Proving which of two geometries is lower

Example 1: SiN⁺ at 2.20 Å (triplet), in 6-31G

A. SiN⁺, with its nuclei 1.56 Å apart along z. We keep 8 electrons in 16 localized ROHF/6-31G orbitals of the triplet, and freeze 12 core electrons. They are 3 filled, 2 half filled, 3 empty valence and 8 outer. Its Hartree–Fock energy is −342.85926 hartree.

B. SiN⁺, with its nuclei 2.20 Å apart along z. We keep 8 electrons in 16 localized ROHF/6-31G orbitals of the triplet, and freeze 12 core electrons. They are 3 filled, 2 half filled, 3 empty valence and 8 outer. Its Hartree–Fock energy is −342.83257 hartree.

Each has a Hamiltonian H in its orbitals, defined by its integrals rounded to doubles. Let E(A) and E(B) be their lowest triplet energies, in this finite basis and not the continuum. They are in millihartree, each measured from its own Hartree–Fock energy as rounded above. Hartree–Fock means the solution that our iterations reach, which need not be the lowest. Bounds are proved, rounding errors included, and other numbers are only computed. The bounds on each energy are rounded outwards, and their sums and differences come from the printed numbers. A solve can stop short of its optimum, usually by under 0.1 millihartree, so two solves of the same program can differ slightly. We want the change in total energy from A to B, with the nuclei fixed. Hartree–Fock puts it at 26.69, so it is D = 26.69 + E(B) − E(A).

To gauge the correlation, we look at some of the strongest pair excitations, which move both electrons of a filled orbital i to an empty one a. Each couples to Hartree–Fock by K = (ia|ia) and lies Δ above it, so mixing in that one alone changes the energy by Δ/2 − √(Δ²/4 + K²).
A. Pair excitations: πx(Si–N) → πx*(Si–N) has K = 88 and Δ = 796, which give −9.6; s(Si) → py(Si) has K = 75 and Δ = 721, which give −7.7.
B. Pair excitations: πx(Si–N) → πx*(Si–N) has K = 108 and Δ = 413, which give −26.5; s(Si) → py(Si) has K = 80 and Δ = 665, which give −9.5.

A lower bound L comes from a semidefinite program that writes H − L as a sum of squares, plus terms that vanish at this electron number and spin. The P, Q and G conditions supply the squares O†O in which O is a sum of terms a_p a_q (P), of terms a†_p a†_q (Q), or of terms a†_p a_q and a constant (G). The T2′ condition supplies (C + u)†(C + u) + (C + v)(C + v)†, whose three-body parts cancel. Here C is a sum of cubic terms a†_p a_q a_r, and u and v are sums of single annihilators. We take the state with S_z = S, and use the terms of T2′ that change S_z by ½. The dual program minimizes the energy over one- and two-electron density matrices that give the vanishing terms a zero mean and no allowed square a negative one. No real state need have these relaxed density matrices. A square's mean is a quadratic form in its coefficients, so each condition says that this form's matrix has no negative eigenvalue. To write it, we normal-order the terms with respect to Hartree–Fock, and count distinct products of spin-orbital operators as orthonormal.

Upper bounds come from selected-CI trial states. For each energy we try two or more choices of orbitals and starting point, suggested by a rough solve with T2′ in full, and keep the most promising.

Errors don't cancel when we bound each energy separately: a lower bound on D needs lower bounds on the energies that it adds and upper bounds on those that it subtracts. We first compute a series of bounds on each energy, from cheap to costly. To see which of them matter for D, we then start from the cheapest and bring in the others one at a time. Each step goes where the slack is, as judged from the bounds already in use. We estimate each energy as its trial state's plus the second-order perturbation correction, and a bound's slack as its distance from that estimate. If a lower bound passes the estimate, we measure the slack from that bound instead. Where a second-order correction has too many terms to sum, we estimate it from a random sample of them. Until the sign of D is proved, we aim to prove the sign of its present estimate. A lower bound is raised by allowing T2′ on more index triples pqr, with any u and v. Occupied means filled or half filled in Hartree–Fock, and outer orbitals are the empty ones beyond the valence shells. We give the lowest eigenvalue of that T2′ matrix at the previous lower bound's relaxed density matrices, in thousandths. A negative eigenvalue is a violation, and any above −0.05 is shown as 0.

We start with the smallest trial states, and the lower bounds from P, Q and G alone:
energy | determinants | in | upper bound | correction | estimate | lower bound
E(A) | 998 | natural orbitals | −126.64 | −14.44 | −141.08 | −184.25
E(B) | 2,000 | natural orbitals | −191.99 | −4.00 | −195.99 | −236.29
So D ≥ 26.69 − 236.29 + 126.64 = −82.96 and D ≤ 26.69 − 191.99 + 184.25 = 18.95, and we estimate D ≈ −28.22.

Step 1, aiming to prove D < 0. The slack that we can reduce is 43.17 below E(A) and 4.00 above E(B).
We take the next lower bound on E(A), which allows T2′ on the 400 triples with q and r occupied, where the lowest eigenvalue is −21.7. Then E(A) ≥ −170.57, which gains 13.68.
So D ≤ 26.69 − 191.99 + 170.57 = 5.27.

Step 2, aiming to prove D < 0. The slack that we can reduce is 29.49 below E(A) and 4.00 above E(B).
We take the next lower bound on E(A), which allows T2′ on the 2765 triples with at least one index occupied, where the lowest eigenvalue is −30.9. Then E(A) ≥ −145.20, which gains 25.37.
So D ≤ 26.69 − 191.99 + 145.20 = −20.10.

That proves that B lies below A. We go on to narrow the interval.

Step 3. The slack that we can reduce is 4.12 below E(A), 14.44 above E(A), 40.30 below E(B) and 4.00 above E(B).
We take the next lower bound on E(B), which allows T2′ on the 400 triples with q and r occupied, where the lowest eigenvalue is −26.9. Then E(B) ≥ −228.18, which gains 8.11.
So D ≥ 26.69 − 228.18 + 126.64 = −74.85.

Step 4. The slack that we can reduce is 4.12 below E(A), 14.44 above E(A), 32.19 below E(B) and 4.00 above E(B).
We take the next lower bound on E(B), which allows T2′ on the 2765 triples with at least one index occupied, where the lowest eigenvalue is −43.9. Then E(B) ≥ −200.27, which gains 27.91.
So D ≥ 26.69 − 200.27 + 126.64 = −46.94.

Step 5. The slack that we can reduce is 4.12 below E(A), 14.44 above E(A), 4.28 below E(B) and 4.00 above E(B).
We take the next trial state for E(A), of about 20,000 determinants. Then E(A) ≤ −140.00, which gains 13.36, and the correction of −0.52 makes the estimate −140.52.
So D ≥ 26.69 − 200.27 + 140.00 = −33.58.

Step 6. The slack that we can reduce is 4.68 below E(A), 0.52 above E(A), 4.28 below E(B) and 4.00 above E(B).
We take the next lower bound on E(A), which allows T2′ on all 4096 triples, where the lowest eigenvalue is −0.8. Then E(A) ≥ −144.11, which gains 1.09.
So D ≤ 26.69 − 191.99 + 144.11 = −21.19.

Step 7. The slack that we can reduce is 0.52 above E(A), 4.28 below E(B) and 4.00 above E(B).
We take the next lower bound on E(B), which allows T2′ on all 4096 triples, where the lowest eigenvalue is −1.5. Then E(B) ≥ −198.49, which gains 1.78.
So D ≥ 26.69 − 198.49 + 140.00 = −31.80.

Step 8. The slack that we can reduce is 0.52 above E(A) and 4.00 above E(B).
We take the next trial state for E(B), of about 10,000 determinants. Then E(B) ≤ −195.20, which gains 3.21, and the correction of −0.80 makes the estimate −196.00.
So D ≤ 26.69 − 195.20 + 144.11 = −24.40.

Step 9. The slack that we can reduce is 0.52 above E(A) and 0.80 above E(B).
We take the next trial state for E(B), of about 100,000 determinants. Then E(B) ≤ −195.97, which gains 0.77, and the correction of −0.01 makes the estimate −195.98.
So D ≤ 26.69 − 195.97 + 144.11 = −25.17.

Step 10. The slack that we can reduce is 0.52 above E(A).
We take the next trial state for E(A), of about 100,000 determinants. Then E(A) ≤ −140.46, which gains 0.46, and the correction of −0.02 makes the estimate −140.48.
So D ≥ 26.69 − 198.49 + 140.46 = −31.34.

In the end −31.34 ≤ D ≤ −25.17, which is about −19.7 to −15.8 kcal/mol. The estimated slack that remains is 6.14 in the lower bounds and 0.03 in the upper bounds.

Example 2: the radical AsCl₂ (SMILES Cl[As]Cl) with its Cl1–As and As–Cl3 bonds stretched to 2.90 Å, in 3-21G

The definitions and methods carry over from above, with every symbol now referring to this example.

A. The radical AsCl₂ (SMILES Cl[As]Cl, with its heavy atoms numbered from the left). Its nuclei are fixed at these points, in Å:
Cl1 0 −1.619 0.683
As 0 0 −0.704
Cl3 0 1.619 0.683
We keep 19 electrons in 24 localized ROHF/3-21G orbitals of the doublet, and freeze 48 core electrons. They are 9 filled, 1 half filled, 2 empty valence and 12 outer. Its Hartree–Fock energy is −3138.04694 hartree.

B. The radical AsCl₂ (SMILES Cl[As]Cl, with its heavy atoms numbered from the left), with its Cl1–As and As–Cl3 bonds stretched from 2.13 to 2.90 Å. The nuclei that differ from A's are at As 0 0.583 −1.204; Cl3 0 2.785 0.683. We keep 19 electrons in 24 localized ROHF/3-21G orbitals of the doublet, and freeze 48 core electrons. They are 9 filled, 1 half filled, 2 empty valence and 12 outer. Its Hartree–Fock energy is −3137.97155 hartree.

Let E(A) and E(B) be their lowest doublet energies, in this finite basis and not the continuum. They are in millihartree, each measured from its own Hartree–Fock energy as rounded above. We want the change in total energy from A to B, with the nuclei fixed. Hartree–Fock puts it at 75.39, so it is D = 75.39 + E(B) − E(A).

A. Pair excitations: σ(As–Cl3) → σ*(As–Cl3) has K = 90 and Δ = 1239, which give −6.5; px(Cl1) → outer px(Cl1) has K = 77 and Δ = 1922, which give −3.1.
B. Pair excitations: σ(As–Cl3) → σ*(As–Cl3) has K = 105 and Δ = 457, which give −23.0; s(As) → σ*(Cl1–As) has K = 61 and Δ = 991, which give −3.7.

We start with the smallest trial states, and the lower bounds from P, Q and G alone:
energy | determinants | in | upper bound | correction | estimate | lower bound
E(A) | 2,000 | localized orbitals | −132.64 | −18.40 | −151.04 | −200.84
E(B) | 3,000 | localized orbitals | −173.27 | −14.74 | −188.01 | −240.44
So D ≥ 75.39 − 240.44 + 132.64 = −32.41 and D ≤ 75.39 − 173.27 + 200.84 = 102.96, and we estimate D ≈ 38.42.

Step 1, aiming to prove D > 0. The slack that we can reduce is 18.40 above E(A) and 52.43 below E(B).
We take the next lower bound on E(B), which allows T2′ on the 5200 triples with at least two indices occupied, where the lowest eigenvalue is −26.7. Then E(B) ≥ −216.60, which gains 23.84.
So D ≥ 75.39 − 216.60 + 132.64 = −8.57.

Step 2, aiming to prove D > 0. The slack that we can reduce is 18.40 above E(A) and 28.59 below E(B).
We take the next lower bound on E(B), which allows T2′ on the 6912 triples with at most one outer index, where the lowest eigenvalue is −13.5. Then E(B) ≥ −203.79, which gains 12.81.
So D ≥ 75.39 − 203.79 + 132.64 = 4.24.

That proves that A lies below B. We go on to narrow the interval.

Step 3. The slack that we can reduce is 49.80 below E(A), 18.40 above E(A), 15.78 below E(B) and 14.74 above E(B).
We take the next lower bound on E(A), which allows T2′ on the 5200 triples with at least two indices occupied, where the lowest eigenvalue is −21.2. Then E(A) ≥ −170.06, which gains 30.78.
So D ≤ 75.39 − 173.27 + 170.06 = 72.18.

Step 4. The slack that we can reduce is 19.02 below E(A), 18.40 above E(A), 15.78 below E(B) and 14.74 above E(B).
We take the next lower bound on E(A), which allows T2′ on the 6912 triples with at most one outer index, where the lowest eigenvalue is −5.0. Then E(A) ≥ −162.57, which gains 7.49.
So D ≤ 75.39 − 173.27 + 162.57 = 64.69.

Step 5. The slack that we can reduce is 11.53 below E(A), 18.40 above E(A), 15.78 below E(B) and 14.74 above E(B).
We take the next trial state for E(A), of about 20,000 determinants. Then E(A) ≤ −144.74, which gains 12.10, and the correction of −7.23 makes the estimate −151.97.
So D ≥ 75.39 − 203.79 + 144.74 = 16.34.

Step 6. The slack that we can reduce is 10.60 below E(A), 7.23 above E(A), 15.78 below E(B) and 14.74 above E(B).
We take the next lower bound on E(B), which allows T2′ on all 13824 triples, where the lowest eigenvalue is −4.6. Then E(B) ≥ −193.90, which gains 9.89.
So D ≥ 75.39 − 193.90 + 144.74 = 26.23.

Step 7. The slack that we can reduce is 10.60 below E(A), 7.23 above E(A) and 14.74 above E(B).
We take the next trial state for E(B), of about 30,000 determinants. Then E(B) ≤ −184.63, which gains 11.36, and the correction of −5.95 makes the estimate −190.58.
So D ≤ 75.39 − 184.63 + 162.57 = 53.33.

Step 8. The slack that we can reduce is 10.60 below E(A), 7.23 above E(A) and 5.95 above E(B).
We take the next lower bound on E(A), which allows T2′ on all 13824 triples, where the lowest eigenvalue is −3.6. Then E(A) ≥ −153.86, which gains 8.71.
So D ≤ 75.39 − 184.63 + 153.86 = 44.62.

Step 9. The slack that we can reduce is 7.23 above E(A) and 5.95 above E(B).
We take the next trial state for E(A), of about 400,000 determinants. Then E(A) ≤ −150.80, which gains 6.06, and the correction of −1.84 makes the estimate −152.64.
So D ≥ 75.39 − 193.90 + 150.80 = 32.29.

Step 10. The slack that we can reduce is 1.84 above E(A) and 5.95 above E(B).
We take the next trial state for E(B), of about 600,000 determinants. Then E(B) ≤ −190.20, which gains 5.57, and the correction of −1.02 makes the estimate −191.22.
So D ≤ 75.39 − 190.20 + 153.86 = 39.05.

Step 11. The slack that we can reduce is 1.84 above E(A) and 1.02 above E(B).
We take the next trial state for E(A), of about 2 million determinants. Then E(A) ≤ −152.02, which gains 1.22, and the correction of −0.67 makes the estimate −152.69.
So D ≥ 75.39 − 193.90 + 152.02 = 33.51.

Step 12. The slack that we can reduce is 1.02 above E(B).
We take the next trial state for E(B), of about 2.7 million determinants. Then E(B) ≤ −190.94, which gains 0.74, and the correction of −0.44 makes the estimate −191.38.
So D ≤ 75.39 − 190.94 + 153.86 = 38.31.

In the end 33.51 ≤ D ≤ 38.31, which is about 21.0 to 24.0 kcal/mol. The estimated slack that remains is 3.69 in the lower bounds and 1.11 in the upper bounds.